Building Bazley's bound for ¹A₁, ³A₁ and ³B₂ in CH₂⁶⁺ (isosceles triangle with apex angle 30°, R = 1 bohr)

Two electrons move in the continuum around fixed nuclei: H(1) and H(2) are each a distance R from C, at an angle of 30°, where R = 1. In atomic units Ĥ = h₁ + h₂ + 1/r₁₂, with h = −∇²/2 − 1/r_H(1) − 6/r_C − 1/r_H(2). Energies omit the nuclear repulsion, 1/0.5176 + 2·6/1 ≈ 13.932. The point group is C2v, with H(1) at (0, 0.26, −0.72), C at (0, 0, 0.24) and H(2) at (0, −0.26, −0.72). In each of the sectors ¹A₁ (totally symmetric), ³A₁ and ³B₂ (transforming like y), the levels are E₀ ≤ E₁ ≤ …, with each multiplet counted once. Which configurations carry the lower bound on E₀?

Bounds are rounded outwards (lower ones down, upper ones up). Gaps and percentages come from the printed numbers.

The states of h below −2.6 are counted by the eigenvalues above 1 of its Birman–Schwinger kernel. Expanding that in 1518 Sturmians, with a bound on the rest, shows that eigenvalue number 15 is at most 0.926, so there are only 14: 7×a₁ + 3×b₂ + 3×b₁ + a₂. Gaussian orbitals |i⟩ approximate those, and 7×a₁ + 4×b₂ + 3×b₁ + a₂ more, marked °, allow for correlation. Bounds on their residuals prove h ≥ Σ eᵢ|i⟩⟨i| − 2.6(1 − P), where P projects on all 29. These are the main ones used below, with their radius about the centre of charge, their mean inverse distance from each kind of centre (which shows where they sit) and their e:

orbital | √⟨r²⟩ | ⟨1/r_H(1)⟩ | ⟨1/r_C⟩ | e
1a₁ | 0.372 | 1.01 | 6.00 | −20.009
2a₁ | 0.797 | 1.85 | 1.47 | −7.696
1b₂ | 0.867 | 0.98 | 1.55 | −6.335
3a₁ | 1.1 | 0.68 | 1.57 | −5.822
4a₁ | 1.3 | 1.25 | 1.08 | −4.097
2b₂ | 1.4 | 1.01 | 0.89 | −3.689
5a₁ | 1.8 | 0.80 | 0.75 | −3.414
3b₂ | 2.0 | 0.56 | 0.74 | −3.039
7a₁ | 2.2 | 0.43 | 0.74 | −2.825
8a₁° | 1.5 | 1.15 | 1.13 | −1.869
4b₂° | 1.5 | 1.03 | 1.17 | −1.425
9a₁° | 1.5 | 1.49 | 1.12 | −1.088
5b₂° | 1.4 | 1.59 | 1.07 | −0.872
10a₁° | 1.6 | 0.90 | 1.26 | −0.762
13a₁° | 0.59 | 1.20 | 4.51 | 7.708
7b₂° | 0.59 | 0.99 | 4.24 | 9.225
14a₁° | 0.56 | 0.97 | 9.24 | 13.997

Without repulsion a configuration has its bare energy, the sum of its e. A state with an electron outside P is only known to lie above −20.009 − 2.6 = −22.609, a ceiling on every bound from these orbitals. Bazley's projection restores part of the repulsion: by Cauchy–Schwarz, 1/r₁₂ is at least the operator that is (Q r₁₂ Q)⁻¹ on a set Q of configurations and 0 elsewhere, so that replacement lowers every level. A bound is set either by an eigenvalue of the matrix inside Q or by something left outside. Q starts from the lowest configuration. Each later step adds the lowest one outside if that holds the bound down, and otherwise the one that gains most at that step. The first few give a certificate: with their bare energies D on a diagonal and a rounded matrix M ≥ Q r₁₂ Q, completing squares in D + M⁻¹ − x leaves as many negative ones as there are eigenvalues below x. That is done with the exact M⁻¹ and shown rounded, without terms under 0.0005, and rounding M and x can leave it a little below the table's row for the same configurations. The conclusions use each table's last row, and not these short certificates.

¹A₁ has 14·15/2 (a₁⊗a₁) + 7·8/2 (b₂⊗b₂) + 6·7/2 (b₁⊗b₁) + 2·3/2 (a₂⊗a₂) = 157 configurations. From above, 128 correlated Gaussians give −36.4255, which leaves 3.5925 to recover from bare (1a₁)².

added to Q | its bare energy | bound set by | E₀ ≥ | recovered
(1a₁)² | −20.009 − 20.009 = −40.018 | Q's matrix | −37.279 | 76.2%
1a₁ 14a₁° | −20.009 + 13.997 = −6.012 | Q's matrix | −37.218 | 77.9%
1a₁ 3a₁ | −20.009 − 5.822 = −25.831 | Q's matrix | −37.145 | 80.0%
1a₁ 2a₁ | −20.009 − 7.696 = −27.705 | Q's matrix | −37.110 | 80.9%
1a₁ 10a₁° | −20.009 − 0.762 = −20.771 | Q's matrix | −37.078 | 81.8%
1a₁ 7a₁ | −20.009 − 2.825 = −22.834 | Q's matrix | −37.031 | 83.1%
1a₁ 9a₁° | −20.009 − 1.088 = −21.097 | Q's matrix | −36.992 | 84.2%
all 157 |  | Q's matrix | −36.675 | 93.1%

For the first three, with x = −37.154:

rows of M | rows of M⁻¹, to four decimals | diagonal of D + M⁻¹ − x
0.366  −0.060  −0.086 | 2.8781  0.4575  0.3017 | 0.0141
−0.060  0.423  −0.069 | 0.4575  2.4659  0.2265 | 33.6079
−0.086  −0.069  0.925 | 0.3017  0.2265  1.1260 | 12.4490

The quadratic form is about 33.608(v₂ + 0.014v₁ + 0.007v₃)² + 12.447(v₃ + 0.024v₁)² + 0.0007v₁². Outside Q nothing is below 1a₁ 2a₁ at −27.705, so E₀ ≥ −37.154, against the table's −37.145.

³A₁ has 14·13/2 (a₁⊗a₁) + 7·6/2 (b₂⊗b₂) + 6·5/2 (b₁⊗b₁) + 2·1/2 (a₂⊗a₂) = 128 configurations. From above, 256 correlated Gaussians give −26.4922, which leaves 1.2128 to recover from bare 1a₁ 2a₁.

added to Q | its bare energy | bound set by | E₀ ≥ | recovered
1a₁ 2a₁ | −20.009 − 7.696 = −27.705 | Q's matrix | −26.634 | 88.3%
1a₁ 4a₁ | −20.009 − 4.097 = −24.106 | Q's matrix | −26.606 | 90.6%
1a₁ 8a₁° | −20.009 − 1.869 = −21.878 | Q's matrix | −26.589 | 92.0%
1a₁ 5a₁ | −20.009 − 3.414 = −23.423 | Q's matrix | −26.570 | 93.6%
1a₁ 9a₁° | −20.009 − 1.088 = −21.097 | Q's matrix | −26.562 | 94.2%
1a₁ 13a₁° | −20.009 + 7.708 = −12.301 | Q's matrix | −26.553 | 95.0%
2a₁ 3a₁ | −7.696 − 5.822 = −13.518 | Q's matrix | −26.548 | 95.4%
all 128 |  | Q's matrix | −26.503 | 99.1%

For the first three, with x = −26.591:

rows of M | rows of M⁻¹, to four decimals | diagonal of D + M⁻¹ − x
0.934  −0.200  −0.099 | 1.1320  0.2170  0.1403 | 0.0180
−0.200  1.306  −0.406 | 0.2170  0.8816  0.2659 | 3.3666
−0.099  −0.406  1.427 | 0.1403  0.2659  0.7861 | 5.4991

The quadratic form is about 5.499(v₃ + 0.026v₁ + 0.048v₂)² + 3.354(v₂ + 0.063v₁)² + 0.0012v₁². Outside Q nothing is below 1a₁ 3a₁ at −25.831, so E₀ ≥ −26.591, against the table's −26.589.

³B₂ has 14·7 (a₁⊗b₂) + 6·2 (b₁⊗a₂) = 110 configurations. From above, 128 correlated Gaussians give −25.0143, which leaves 1.3297 to recover from bare 1a₁ 1b₂.

added to Q | its bare energy | bound set by | E₀ ≥ | recovered
1a₁ 1b₂ | −20.009 − 6.335 = −26.344 | Q's matrix | −25.187 | 87.0%
1a₁ 3b₂ | −20.009 − 3.039 = −23.048 | Q's matrix | −25.156 | 89.3%
1a₁ 4b₂° | −20.009 − 1.425 = −21.434 | Q's matrix | −25.134 | 91.0%
1a₁ 2b₂ | −20.009 − 3.689 = −23.698 | Q's matrix | −25.115 | 92.4%
1a₁ 5b₂° | −20.009 − 0.872 = −20.881 | Q's matrix | −25.104 | 93.3%
1a₁ 7b₂° | −20.009 + 9.225 = −10.784 | Q's matrix | −25.091 | 94.2%
1b₂ 3a₁ | −6.335 − 5.822 = −12.157 | Q's matrix | −25.084 | 94.8%
all 110 |  | Q's matrix | −25.027 | 99.0%

For the first three, with x = −25.136:

rows of M | rows of M⁻¹, to four decimals | diagonal of D + M⁻¹ − x
0.865  −0.227  −0.117 | 1.2262  0.1861  0.1571 | 0.0182
−0.227  1.811  −0.374 | 0.1861  0.6138  0.1854 | 2.7018
−0.117  −0.374  1.356 | 0.1571  0.1854  0.8021 | 4.5041

The quadratic form is about 4.504(v₃ + 0.035v₁ + 0.041v₂)² + 2.694(v₂ + 0.067v₁)² + 0.0007v₁². Outside Q nothing is below 1a₁ 2b₂ at −23.698, so E₀ ≥ −25.136, against the table's −25.134.

Taking out of the full Q every configuration with an orbital of one symmetry lowers the bounds by:

orbitals | ¹A₁ | ³A₁ | ³B₂
a₁ | 3.343 (to bare (1a₁)²) | 1.202 (to bare 1a₁ 2a₁) | 1.317 (to bare 1a₁ 1b₂)
b₂ | 0.059 | 0.006 | 1.317 (to bare 1a₁ 1b₂)
b₁ | 0.055 | 0.005 | 0.007
a₂ | 0.001 | under 0.001 | 0.007

The full bounds took 9.0 s. In the vector that attains each (uncertified), the slack comes from the projected repulsion and from replacing h by e. Those two parts reach from the unrounded bound up to that vector's own true energy, and so need not add up to the gap to the Gaussians' upper bound. That gap is also given relative to the ionization energy (the ion's ground energy, from a separate trial function, less this level's upper bound: −20.007 + 36.425 = 16.418 for ¹A₁, −20.007 + 26.492 = 6.485 for ³A₁, −20.007 + 25.014 = 5.007 for ³B₂).

sector | leading weights | true − projected repulsion | ⟨h₁ + h₂⟩ − bare | gap
¹A₁ | (1a₁)² 0.994, 1a₁ 3a₁ 0.0016, 1a₁ 2a₁ 0.0013 | 3.5016 − 3.2463 = 0.2553 | 0.0094 | 0.2495 (1.5%)
³A₁ | 1a₁ 2a₁ 0.989, 1a₁ 4a₁ 0.0049, 1a₁ 3a₁ 0.0019 | 1.1680 − 1.1611 = 0.0069 | 0.0043 | 0.0108 (0.17%)
³B₂ | 1a₁ 1b₂ 0.983, 1a₁ 3b₂ 0.0081, 1a₁ 2b₂ 0.0054 | 1.2650 − 1.2547 = 0.0103 | 0.0052 | 0.0127 (0.25%)